Handy–Bessis bounds for the potential −2/r − 0.1r + r² (three dimensions, ℓ = 1)

A particle in three dimensions has H = p² + V(r), with V = −2/r − 0.1r + r² and ħ = 2m = 1. Its angular momentum is ℓ = 1. Bound the lowest level of this sector, E₀.

Bounds, including derived ones, are rounded outwards (lower ones down, upper ones up). Widths come from the printed numbers.

The reduced radial function u obeys −u″ + Uu = Eu, with U = 2r⁻² − 2r⁻¹ − 0.1r + r², and vanishes at the origin like r². The lowest state has no node, so μₜ = ∫rᵗ Gu dr, with G = r², are the moments of a positive measure. For a test function Gh, (H − E)Gh = GR with
  R = −h″ − 4r⁻¹h′ + (r² − 0.1r − 2r⁻¹ − E)h.
At E = E₀, ∫GRu dr = 0. Taking h = rᵗ gives
  μₜ₊₂ − 0.1μₜ₊₁ − Eμₜ − 2μₜ₋₁ − t(t + 3)μₜ₋₂ = 0
With μ₀ = 1, in terms of E, μ₁ and μ₋₁,
  μ₂ = E + 0.1μ₁ + 2μ₋₁
  μ₃ = 2 + 0.1E + 0.01μ₁ + Eμ₁ + 4.2μ₋₁
  μ₄ = 10.2 + 0.01E + E² + 2.001μ₁ + 0.2Eμ₁ + 0.42μ₋₁ + 2Eμ₋₁
  μ₅ = (10200 + 40010E + 2000E² + 184001μ₁ + 300Eμ₁ + 10000E²μ₁ + 40420μ₋₁ + 44000Eμ₋₁)/10000

Their Hankel matrix must be positive, also when weighted by r⁻¹. For instance,
  μ₂ − μ₁² = E + 0.1μ₁ + 2μ₋₁ − μ₁² ≥ 0
  μ₁μ₃ − μ₂² = −E² + 2μ₁ − 0.1Eμ₁ − 4Eμ₋₁ + Eμ₁² + 3.8μ₁μ₋₁ − 4μ₋₁² ≥ 0
Where that fails, some h has R > 0, which the integral above forbids at E₀. At E = 2,
  h = r² − 5r + 7
  h′ = 2r − 5
  h″ = 2
  R = r⁴ − 5.1r³ + 5.5r² + 7.3r − 14 + 6r⁻¹
R is positive for r > 0, with minimum 0.37 at r ≈ 2.42. As h > 0 too, the local energy E + R/h exceeds E, and E₀ > 2 (Barta).
At E = 5.4,
  h = r⁴ − 8r³ + 13r² + 33r − 79.5
  h′ = 4r³ − 24r² + 26r + 33
  h″ = 12r² − 48r + 26
  R = r⁶ − 8.1r⁵ + 8.4r⁴ + 72.9r³ − 165r² − 52.25r + 233.3 + 27r⁻¹
R is positive for r > 0, with minimum 0.72 at r ≈ 2.27. Here h changes sign at r ≈ 2.69. Kept only where h < 0, so that hR < 0, the test function is a trial state of energy below E, so E₀ < 5.4.
The table has the best bounds found as more moments are used, each with an exactly checked h. Diagonalization guides the search for E. The interval's width is relative to the first excitation energy in this sector, E₁ − E₀ ≈ 4.14.

moments up to | matrix size | E₀ | width | seconds
r² | 2 | none | — | 0.02
r⁴ | 3 | ≥ 2.2 | — | 0.03
r⁶ | 4 | [2.99, 4.8] | 0.44 | 0.04
r⁸ | 5 | [3.11, 3.320] | 0.051 | 0.05
r¹⁰ | 6 | [3.261, 3.318] | 0.014 | 0.06
r¹² | 7 | [3.2763, 3.2844] | 0.0020 | 0.07
r¹⁴ | 8 | [3.2784, 3.27978] | 3.3×10⁻⁴ | 0.08
r¹⁶ | 9 | [3.27948, 3.27978] | 7.2×10⁻⁵ | 0.09
r²⁰ | 11 | [3.2795549, 3.2795601] | 1.3×10⁻⁶ | 0.1
r²⁴ | 13 | [3.27955899, 3.27955915] | 3.9×10⁻⁸ | 0.2

With moments up to r⁸: without the matrix weighted by r⁻¹, only E₀ ≥ 2.6 is found. Any positive factor may multiply both the measure and the test function, which changes the recursion. With moments up to r⁸, and factors scaled to the diagonalized state's size:

factor | E₀ | width
exp(−0.7r) | [3.251, 3.38] | 0.031
exp(−2r) | [3.248, 3.292] | 0.011
exp(−5r) | [3.252, 3.66] | 0.099
exp(−0.2r²) | [3.269, 3.292] | 0.0056
exp(−0.6r²) | ≤ 3.27995 | —
exp(−1.5r²) | ≤ 3.65 | —

With the factor exp(−0.2r²),
  R = −h″ + (0.8r − 4r⁻¹)h′ + (0.84r² − 0.1r + 2 − 2r⁻¹ − E)h
  0.84μₜ₊₂ − 0.1μₜ₊₁ + [0.4(2t + 5) − E]μₜ − 2μₜ₋₁ − t(t + 3)μₜ₋₂ = 0
At E = 3.266,
  h = r⁶ − 8r⁵ + 6r⁴ + 88r³ − 84r² − 826r + 1639.5
  h′ = 6r⁵ − 40r⁴ + 24r³ + 264r² − 168r − 826
  h″ = 30r⁴ − 160r³ + 72r² + 528r − 168
  R = 0.84r⁸ − 6.82r⁷ + 9.374r⁶ + 49.448r⁵ − 105.756r⁴ − 277.648r³ + 1087.724r² − 1195.034r + 416.393 + 25r⁻¹
R is positive for r > 0, with minimum 0.35 at r ≈ 2.14. Also h > 0, so E₀ > 3.266.
At E = 3.33,
  h = r⁴ − 6.8r³ + 8r² + 35r − 75.3
  h′ = 4r³ − 20.4r² + 16r + 35
  h″ = 12r² − 40.8r + 16
  R = 0.84r⁶ − 5.812r⁵ + 9.27r⁴ + 19.324r³ − 78.992r² + 95.38r − 49.851 + 10.6r⁻¹
R is positive for r > 0, with minimum 0.12 at r ≈ 1.45. Here h changes sign at r ≈ 3.12, so E₀ < 3.33.

moments up to | E₀ with this factor | width | seconds
r² | none | — | 0.02
r⁴ | [3.14, 5.1] | 0.47 | 0.03
r⁶ | [3.15, 3.318] | 0.041 | 0.04
r⁸ | [3.269, 3.292] | 0.0056 | 0.05
r¹⁰ | [3.27907, 3.2804] | 3.2×10⁻⁴ | 0.05
r¹² | [3.27943, 3.279577] | 3.6×10⁻⁵ | 0.06
r¹⁴ | [3.2795572, 3.279574] | 4.1×10⁻⁶ | 0.08
r¹⁶ | [3.2795582, 3.27955942] | 2.9×10⁻⁷ | 0.09

Together, these bounds put E₀ in [3.27955899, 3.27955915]. E₀ is concave in the coefficient of r² in V, with slope ⟨r²⟩. The same method gives E₀ ≥ 3.0585251 at 0.9 and E₀ ≥ 3.4904764 at 1.1. The chords to E₀ ≤ 3.27955915 at 1 put ⟨r²⟩ in [2.10, 2.22], and diagonalization gives 2.16.

Perturbation theory about the Coulomb potential −8/r, whose lowest state is r² exp(−2r), multiplies that state by 1 + h₁ + h₂ + …, with
  h₁ = (180r − 21r² − 10r³)/120
  h₂ = (56133r² − 15612r³ − 5238r⁴ + 1020r⁵ + 200r⁶)/57600
Its partial sums, of the terms as rounded, compare with the best bounds on E₀ as follows.

order | energy term | sum | (sum − nearer bound)/(E₁ − E₀)
0 and 1 | 3.75 | 3.750 | 0.11
2 | −477/640 ≈ −0.745 | 3.005 | −0.066
3 | ≈ 0.543 | 3.548 | 0.065
4 | ≈ −1.186 | 2.362 | −0.22
5 | ≈ 6.815 | 9.177 | 1.4
6 | ≈ −53.740 | −44.563 | −12

Let E* be the lowest level for ℓ = 2. With test functions r³ exp(−0.2r²) h,
  R = −h″ + (0.8r − 6r⁻¹)h′ + (0.84r² − 0.1r + 2.8 − 2r⁻¹ − E)h
  0.84μₜ₊₂ − 0.1μₜ₊₁ + [0.4(2t + 7) − E]μₜ − 2μₜ₋₁ − t(t + 5)μₜ₋₂ = 0
  μ₂ = (−140 + 50E + 5μ₁ + 100μ₋₁)/42
  μ₃ = (3500 + 250E − 7535μ₁ + 2100Eμ₁ + 13100μ₋₁)/1764
  μ₄ = (2545900 − 754750E + 105000E² + 92525μ₁ + 21000Eμ₁ − 858500μ₋₁ + 210000Eμ₋₁)/74088
At E = 5.4,
  h = r⁴ − 40r³ + 1000r² − 5200r + 8048
  h′ = 4r³ − 120r² + 2000r − 5200
  h″ = 12r² − 240r + 2000
  R = 0.84r⁶ − 33.7r⁵ + 844.6r⁴ − 4462r³ + 6324.32r² + 7515.2r − 24524.8 + 15104r⁻¹
R is positive for r > 0, with minimum 3.5 at r ≈ 2.62. Also h > 0, so E* > 5.4.
At E = 5.74,
  h = r⁴ − 8r³ + 16r² + 18r − 64.5
  h′ = 4r³ − 24r² + 32r + 18
  h″ = 12r² − 48r + 32
  R = 0.84r⁶ − 6.82r⁵ + 14.5r⁴ + 15.84r³ − 97.42r² + 127.93r − 70.37 + 21r⁻¹
R is positive for r > 0, with minimum 0.22 at r ≈ 1.79. Here h changes sign at r ≈ 3.26, so E* < 5.74.
Moments up to r¹⁶ put E* in [5.5916685, 5.5916706], and E* − E₀ in [2.31210935, 2.31211161].